Casimir bounds for Fe₄ as a sulfide-bridged cubane

Sites 1, 2 are Fe³⁺ (s = 5/2); sites 3, 4 are Fe²⁺ (s = 2). H = Σ J Sᵢ·Sⱼ over 6 bonds (model values, cm⁻¹):
J = 300 on 1–2
J = 200 on 1–3, 1–4, 2–3, 2–4
J = 100 on 3–4
Bound E₀, the lowest of its 900 energies, by splitting H into solvable pieces.

Bounds are rounded outwards (lower ones down, upper ones up). Gaps come from the printed bounds.

If H is a sum of pieces, E₀ is at least the sum of their lowest eigenvalues. S(A) sums the spins on the sites A, so S(A)² = Σ s(s+1) + 2Σ Sᵢ·Sⱼ. Two such spins of sizes a and b, coupled to c (written a ⊗ b → c), have S(A)·S(B) = [c(c+1) − a(a+1) − b(b+1)]/2. Images are under the 4 symmetries generated by (3 4) and (1 2).

Minimizing each bond, E₀ ≥ −300×(5/2)×(5/2 + 1) − 4×200×2×(5/2 + 1) − 100×2×(2 + 1) = −8825. That would need S₁·S(2,3,4) = −8.75 − 2×7 = −22.75, below its minimum −18.75.

A star is a site with some of its neighbours. A linear program shares the couplings among stars:
  150 S₁·S(2,3,4) ≥ −150×(5/2)×(13/2 + 1) = −2812.5; likewise S₂·S(1,3,4)
  50 S₃·S(1,2,4) ≥ −50×2×(7 + 1) = −800; likewise S₄·S(1,2,3)
Pairs in several pieces get their full J: 2×150 = 300 on 1–2; 150 + 50 = 200 on 1–3; 2×50 = 100 on 3–4 (and pairs equivalent by symmetry). So E₀ ≥ −2×2812.5 − 2×800 = −7225. No weights do better: ⟨Sᵢ·Sⱼ⟩ = −6.75 on 1–2; −6 on 1–3, 1–4, 2–3, 2–4; −4 on 3–4 obeys all such inequalities at this energy. But it makes S(1,2,3,4)² = 29.5 + 2×(−6.75 − 4×6 − 4) = −40, below its minimum 0.

Adding triangles and tetrahedra:
  50 S(1,2,3,4)² ≥ 0
  50 S(1,2,3)² ≥ 0; likewise S(1,2,4)²
Pairs in several pieces get their full J: 3×100 = 300 on 1–2; 2×100 = 200 on 1–3 (and pairs equivalent by symmetry). Subtract the squares' s(s+1) terms, 300×8.75 + 200×6 = 3825. So E₀ ≥ −3825. Bicliques such as S(1,2)·S(3,4) gain nothing.

S(A)², S(B)² and S(A)·S(B) commute, so mixed pieces are solvable too, bonded or not:
  200 S(1,2)·S(3,4) + 150 S(1,2)² + 50 S(3,4)² is least at 3 ⊗ 4 → 1: 200×(−15) + 150×12 + 50×20 = −200
Subtract the squares' s(s+1) terms, 300×8.75 + 100×6 = 3225. So E₀ ≥ −200 − 3225 = −3425.

Any state's mean energy bounds E₀ from above. A collinear state with 2, 3 down frustrates 1–4, 2–3 and gives −1875 − 2×1000 − 400 + 2×1000 = −2275. In a coupled state Sᵢ acts as gᵢS(A) (projection theorem), with g = 1 at first. Joining A to B adds the energy K times the product S(A)·S(B), where K = Σ J gᵢgⱼ over the bonds between them:
  Align S(3,4) to 4: g = 1/2, inner bonds 100×4 = 400.
  S₁ with S₂, 5/2 ⊗ 5/2 → 3: product (12 − 8.75 − 8.75)/2 = −2.75, K = 300, energy −825; g scales by 1/2 and 1/2.
  S(1,2) with S(3,4), 3 ⊗ 4 → 1: product (2 − 12 − 20)/2 = −15, K = 4×200×(1/2)×(1/2) = 200, energy −3000.
So E₀ ≤ 400 − 825 − 3000 = −3425, with S = 1.

method | certified E₀ | relative gap to −3425.0
6 bonds | ≥ −8825.0 | 158%
+ 16 stars | ≥ −7225.0 | 111%
+ 5 triangles and tetrahedra | ≥ −3825.0 | 12%
+ 3 bicliques | ≥ −3825.0 | 12%
1 piece as above | ≥ −3425.0 | 0
SDP, ⟨O†O⟩ ≥ 0 for O linear in the spins (3 moments, <0.1 s) | ≥ −3625.1 | 5.8%
SDP, O quadratic (12 moments, <0.1 s) | ≥ −3432.9 | 0.23%
collinear | ≤ −2275.0 | 34%
coupled | ≤ −3425.0 | 0

The bounds meet: E₀ = −3425 cm⁻¹ exactly, and the coupled state minimizes every piece of the last split at once.